Barta's bound for the XY model on a 15-site fragment of the kagome lattice

For 15 spins 1/2, H = Σ (−SᵢˣSⱼˣ − SᵢʸSⱼʸ) over 20 bonds: 1–3, 2–4, 3–5, 3–6, 4–7, 4–8, 5–6, 6–7, 6–9, 7–8, 7–9, 9–11, 9–12, 10–11, 10–14, 11–12, 11–14, 12–13, 12–15, 13–15. Bound the lowest energy E with total Sᶻ = 1/2, and the step from E to the lowest energy with Sᶻ = 3/2.

Bounds are rounded outwards (lower ones down, upper ones up) unless marked “about”, and the stars' minima are rounded down. Errors and the step's range come from the printed bounds.

Every exchange element is −1/2, though the graph has odd loops, so E ≥ min Hψ/ψ for any ψ > 0 on the 6435 configurations with 7 spins down. If a counts antiparallel bonds, ψ = 1 has Hψ/ψ = −0.5a. As a is at most 14 and averages 20×2×7×8/(15×14) = 32/3, −7 ≤ E ≤ −5.333.

Take ψ = tᵃ with t = 1.12. Exchanging an antiparallel bond's spins adds −½t^(the change in a) to the diagonal energy. The worst configuration at each a:
a | configurations | down spins of the worst | Hψ/ψ
14 | 497 | {1,4,5,7,9,10,13} | −½(10 + 2t⁻¹ + 2t⁻²) ≥ −6.691
13 | 832 | {2,5,6,8,9,10,13} | −½(2t + 8 + t⁻¹ + 2t⁻²) ≥ −6.364
12 | 1089 | {1,2,5,8,9,11,12} | −½(6t² + 4 + 2t⁻¹) ≥ −6.657
11 | 1218 | {1,2,4,5,9,11,12} | −½(6t² + 2t + 2 + t⁻¹) ≥ −6.330
10 | 995 | {1,2,3,4,9,11,12} | −½(6t² + 4t) ≥ −6.004
9 | 794 | {1,2,3,6,9,11,12} | −½(t⁴ + 6t² + t + 1) ≥ −5.610
8 | 513 | {2,3,5,6,9,11,12} | −½(2t⁴ + 6t²) ≥ −5.337
7 | 290 | {3,5,6,10,13,14,15} | −½(2t⁴ + 5t²) ≥ −4.710
6 | 159 | {5,6,7,9,10,11,14} | −½(2t⁴ + 2t³ + t² + t) ≥ −4.166
5 | 30 | {1,2,3,5,10,11,14} | −½(2t⁴ + t³ + 2t²) ≥ −3.531
4 | 13 | {1,3,5…9} | −½(2t⁴ + t³ + t) ≥ −2.836
3 | 4 | {1,3…8} | −½(2t⁴ + t²) ≥ −2.201
2 | 1 | {9…15} | −½(2t⁴) ≥ −1.574
So E ≥ −6.691. Raising t worsens the row a = 12, and lowering it a = 14. Numerically, those values of a hold 22% and 33% of the true state's weight.

For comparison, a star of d bonds with Sᶻ = m has its lowest level at −Δ/4 − ½√((d+1)²/4 + (Δ² − 1)m²) if |m| ≤ (d − 1)/2, where Δ = 0 is the zz coupling. Its polarized states, at Δd/4, lie higher. H is half the sum of the stars of 1, 2, 3 and 4 bonds around every site, with the minima −2/4, −½√(1.5² − 1×0.5²), −4/4 and −½√(2.5² − 1×0.5²), so E ≥ ½(−2×0.5 − 6×0.708 − 2×1 − 5×1.225) = −6.6865.

The eigenvector certifies −5.98617 ≤ E ≤ −5.98616. Barta's and Rayleigh's bounds, each optimized, with parameters counted after symmetry and errors relative to that upper end:
  tᵃ (1 parameter): −6.681 (12%) and −5.818 (2.8%)
  a factor per bond and site (16 parameters, 0.1 s): −6.321 (5.6%) and −5.917 (1.2%)
  + pairs at distance 2 (25 parameters, 0.4 s): −6.091 (1.8%) and −5.9773 (0.15%)
  + all pairs (34 parameters, 0.5 s): −6.046 (1.0%) and −5.98534 (0.014%)
Rayleigh's best t is about 1.285, and at its unrounded value Barta's bound is about −7.7.

With 6 spins down, such functions give [−5.873, −5.8037]. So by them alone the step lies between −5.873 + 5.98534 = 0.11234 and −5.8037 + 6.046 = 0.2423. That sector's eigenvector certifies [−5.80487, −5.80486], and the two eigenvectors narrow the difference to [0.18129, 0.18131].